Counting the levels of the field of a Gaussian charge

In the continuum in three dimensions, H = −½∇² + V(r) in atomic units, with V(r) = −erf(0.1r)/r. For E = −0.006, −0.01 and −0.024, limit the number N(ℓ) of levels below E with angular momentum ℓ, and the total Σ(2ℓ + 1)N(ℓ).

Limits and their constants are rounded outwards to the digits shown (lower ones down, upper ones up), before being turned into whole counts. The tables' limits and the percentages come from the printed numbers.

In t = ln r, N(ℓ) counts the levels of −d²/dt² − q below −λ², where λ = ℓ + ½ and q = r²(E − V)/0.5. At E = −0.006, q = 2r erf(0.1r) − 0.012r², which peaks at r ≈ 83 and vanishes at 167. As q ≤ 83.34 ≤ 9.5², only ℓ ≤ 8 can count (Hardy). Each nodal interval needs its own share of ∫q₊^p dt, where q₊ = max(q, 0) (Bargmann for p = 1, otherwise Glaser–Martin–Grosse–Thirring):
∫q₊ dt ≈ 155.383, times 1/2, gives N ≤ 77.70/λ
∫q₊² dt ≈ 9104.6, times 3/16, gives N ≤ 1708/λ³
∫q₊⁴ dt ≈ 4.4016×10⁷, times 945/8192, gives N ≤ 5078000/λ⁷
Solvable wells in t, with y ∝ r^b, give both limits. Morse's c + A(2y − y²) has ⌈(√A − √(λ² − c))/|b| − ½⌉ levels. A negative count means none. Interval arithmetic proves:
(a) Aimed at ℓ = 0, y = r/83 allows q ≥ −5.69 + 89(2y − y²), so N ≥ ⌈8.933 − √(λ² + 5.69)⌉.
(b) Aimed at ℓ = 6, y = r/83 allows q ≤ 2.4 + 81(2y − y²), so N ≤ ⌈8.500 − √(λ² − 2.4)⌉ for λ² > 2.4.
(c) Aimed at ℓ = 0, y = r/90 allows q ≤ 89(2y − y²), so N ≤ ⌈8.934 − λ⌉.
The table has the three integral limits that depend on λ, which are to be rounded down, and the lettered ones, which are to be rounded up. Then come the range that all the limits prove, and the true N from a validated node count.
ℓ | p=1 | p=2 | p=4 | (a) | (b) | (c) | proved | N
0 | 155.4 | 13700 | 650000000 | 6.49 | none | 8.44 | 7–9 | 7
1 | 51.8 | 507 | 298000 | 6.11 | none | 7.44 | 7–8 | 7
2 | 31.1 | 110 | 8320 | 5.47 | 6.54 | 6.44 | 6–7 | 6
3 | 22.2 | 39.9 | 790 | 4.69 | 5.37 | 5.44 | 5–6 | 5
4 | 17.3 | 18.8 | 136 | 3.83 | 4.28 | 4.44 | 4–5 | 5
5 | 14.2 | 10.3 | 33.4 | 2.93 | 3.23 | 3.44 | 3–4 | 4
6 | 11.96 | 6.22 | 10.4 | 2.009 | 2.19 | 2.44 | 3 | 3
7 | 10.4 | 4.05 | 3.81 | 1.06 | 1.17 | 1.44 | 2 | 2
8 | 9.15 | 2.79 | 1.59 | 0.10 | 0.15 | 0.44 | 1 | 1
The total, 268, is bracketed by 7 + 21 + 30 + 35 + 36 + 33 + 39 + 30 + 17 = 248 and 9 + 24 + 35 + 42 + 45 + 44 + 39 + 30 + 17 = 285. For ℓ ≤ 8, Bargmann alone allows 1370, and all the integrals 1020. Numerically, as λ rises from ½, N drops at λ ≈ 2.02, 3.38, 4.56, 5.62, 6.63, 7.63 and 8.63. These have Σλ ≈ 38.47 and Σλ³ ≈ 1698, which are 50% and 99% of their Lieb–Thirring limits, 77.70 and 1708.

At E = −0.01, q = 2r erf(0.1r) − 0.02r², which peaks at r ≈ 50 and vanishes at 100. As q ≤ 50 ≤ 7.5², only ℓ ≤ 6 can count. The integrals are about 88.716, 3184.7 and 5650400, so N ≤ 44.36/λ, 597.2/λ³ and 651900/λ⁷.
(a) Aimed at ℓ = 0, y = r/50 allows q ≥ −6.12 + 56(2y − y²), so N ≥ ⌈6.983 − √(λ² + 6.12)⌉.
(b) Aimed at ℓ = 0, y = r/50 allows q ≤ 50(2y − y²), so N ≤ ⌈6.572 − λ⌉.
ℓ | p=1 | p=2 | p=4 | (a) | (b) | proved | N
0 | 88.8 | 4780 | 83500000 | 4.45 | 6.08 | 5–7 | 5
1 | 29.6 | 177 | 38200 | 4.08 | 5.08 | 5–6 | 5
2 | 17.8 | 38.3 | 1070 | 3.46 | 4.08 | 4–5 | 4
3 | 12.7 | 13.93 | 102 | 2.69 | 3.08 | 3–4 | 3
4 | 9.86 | 6.56 | 17.5 | 1.84 | 2.08 | 2–3 | 3
5 | 8.07 | 3.59 | 4.29 | 0.95 | 1.08 | 1–2 | 2
6 | 6.83 | 2.18 | 1.33 | 0.02 | 0.08 | 1 | 1
The total, 123, is bracketed by 5 + 15 + 20 + 21 + 18 + 11 + 13 = 103 and 7 + 18 + 25 + 28 + 27 + 22 + 13 = 140.

At E = −0.024, q = 2r erf(0.1r) − 0.048r², which peaks at r ≈ 21 and vanishes at 41.7. As q ≤ 20.72 ≤ 5.5², only ℓ ≤ 4 can count. The integrals are about 30.383, 451.15 and 139780, so N ≤ 15.20/λ, 84.60/λ³ and 16130/λ⁷.
Pöschl and Teller's c + Ay/(1 + y)² has ⌈(√(A + b²/4) − 2√(λ² − c))/b − ½⌉ levels.
(a) Aimed at ℓ = 3, y = r/21 allows q ≥ −10.45 + 31(2y − y²), so N ≥ ⌈5.067 − √(λ² + 10.45)⌉.
(b) Aimed at ℓ = 0, y = (r/23)^(5/4) allows q ≥ −2.05 + 22(2y − y²), so N ≥ ⌈3.252 − 4√(λ² + 2.05)/5⌉.
(c) Aimed at ℓ = 3, y = (r/20)^(5/2) allows q ≤ 2.48 + 76y/(1 + y)², so N ≤ ⌈3.023 − 4√(λ² − 2.48)/5⌉ for λ² > 2.48.
(d) Aimed at ℓ = 0, y = (r/17)^(5/2) allows q ≤ 0.21 + 108y/(1 + y)², so N ≤ ⌈3.687 − 4√(λ² − 0.21)/5⌉.
ℓ | p=1 | p=2 | p=4 | (a) | (b) | (c) | (d) | proved | N
0 | 30.4 | 677 | 2070000 | 1.79 | 2.03 | none | 3.53 | 3–4 | 3
1 | 10.2 | 25.1 | 945 | 1.50 | 1.59 | none | 2.55 | 2–3 | 2
2 | 6.08 | 5.42 | 26.5 | 0.98 | 0.94 | 1.47 | 1.73 | 1–2 | 2
3 | 4.35 | 1.98 | 2.51 | 0.30 | 0.22 | 0.53 | 0.92 | 1 | 1
4 | 3.38 | 0.93 | 0.44 | −0.48 | −0.53 | −0.34 | 0.11 | 0 | 0
The total, 26, is bracketed by 3 + 6 + 5 + 7 = 21 and 4 + 9 + 10 + 7 = 30.